The saturation field of the spin-1 Heisenberg J₁–J₂ chain

Each site n ∈ ℤ has a spin Sₙ of length 1 (ħ = 1), and

H = H₀ − h Sᶻ_total, with H₀ = Σₙ [−Sₙ·Sₙ₊₁ + 0.5 Sₙ·Sₙ₊₂].

Bracket h_sat, the least h at which the polarized state is a ground state.

Bounds are rounded outwards (lower ones down, upper ones up), sometimes with a tiny safety margin. Excesses come from the printed numbers, and the one after “up to” is rounded up.

The polarized state has ⟨H₀⟩ = −1 + 0.5 × 1 = −0.5 per site. A magnon (one spin lowered by a step) of momentum k costs h + T(k), with T(k) = 1 − 2 cos k + cos 2k.

With u = cos k, h + T = h + 2u² − 2u. This is h at k = 0 and h + 4 at k = π. Over all k, the largest root in h occurs at cos k = 1/2. Below it a magnon lowers the energy, so h_sat ≥ h₁ = 0.5, where h + T = 2(u − 0.5)².

For each spin let ν = s − Sᶻ and β = S⁺/√(2s). Then, summing the quadratic form over sites, H = const + β†(h + T)β + V, with

V = Σₙ [−νₙνₙ₊₁ + 0.5 νₙνₙ₊₂ + (h + 1) νₙ(νₙ − 1)/2].

At h = 0.5, with |A|² = A†A, β†(h + T)β = Σₙ [(1/4) |S⁺ₙ − S⁺ₙ₊₁ + S⁺ₙ₊₂|²]. Magnons attract through νₙνₙ₊₁, so h₁ might not suffice.

N magnons that change H₀ by E prove h_sat ≥ −E/N. A site named twice is lowered twice. Each row below limits the span from the first magnon to the last, in sites, which cramps the larger N.

N | greatest span | states | momentum | mean span | h_sat ≥ | above h₁?
2 | 48 | 49 | 0.67π | 14.3 | 0.4984 | no
3 | 24 | 324 | 0.98π | 10.6 | 0.4911 | no
4 | 12 | 430 | 0.6π | 6.3 | 0.4617 | no
5 | 8 | 378 | 0.06π | 3.9 | 0.4243 | no
6 | 6 | 216 | 0.18π | 4.1 | 0.3558 | no

From above, H is the sum of the translates of

K = −(1/2) (S₁·S₂ + S₂·S₃) + (1/2) S₁·S₃ − h[(1/3) (Sᶻ₁ + Sᶻ₂ + Sᶻ₃)],

whose polarized state lies below all its states with 1, 2, 3 and 4 magnons beyond h ≈ 1.50000, 0.750, 0.500 and 0.375 respectively (no larger number needs more than the highest of these), so h_sat ≤ 1.50001. Longer runs of sites, and added terms that cancel between translates, give these upper bounds:

cluster | equal shares | best terms added | excess over 0.5 | time
S₁S₂S₃ | 1.50001 | 0.587 | 17% | 0.04 s
S₁…S₄ | 1.021 | 0.540 | 8.0% | 0.06 s
S₁…S₅ | 0.650 | 0.511 | 2.2% | 0.2 s

So 0.5 ≤ h_sat ≤ 0.511, which leaves open an excess of up to 2.2% over h₁. The upper bound comes from the row S₁…S₅, by a separate certificate that is not printed.

With coupling g on Sₙ·Sₙ₊₂:

g | h₁ | reached at | best upper bound on S₁…S₅
0.75 | 4/3 | cos k = 1/3 | 1.3724
1 | 2.25 | cos k = 1/4 | 2.3508
1.5 | 25/6 | cos k = 1/6 | 4.3453
2 | 6.125 | cos k = 1/8 | 6.3424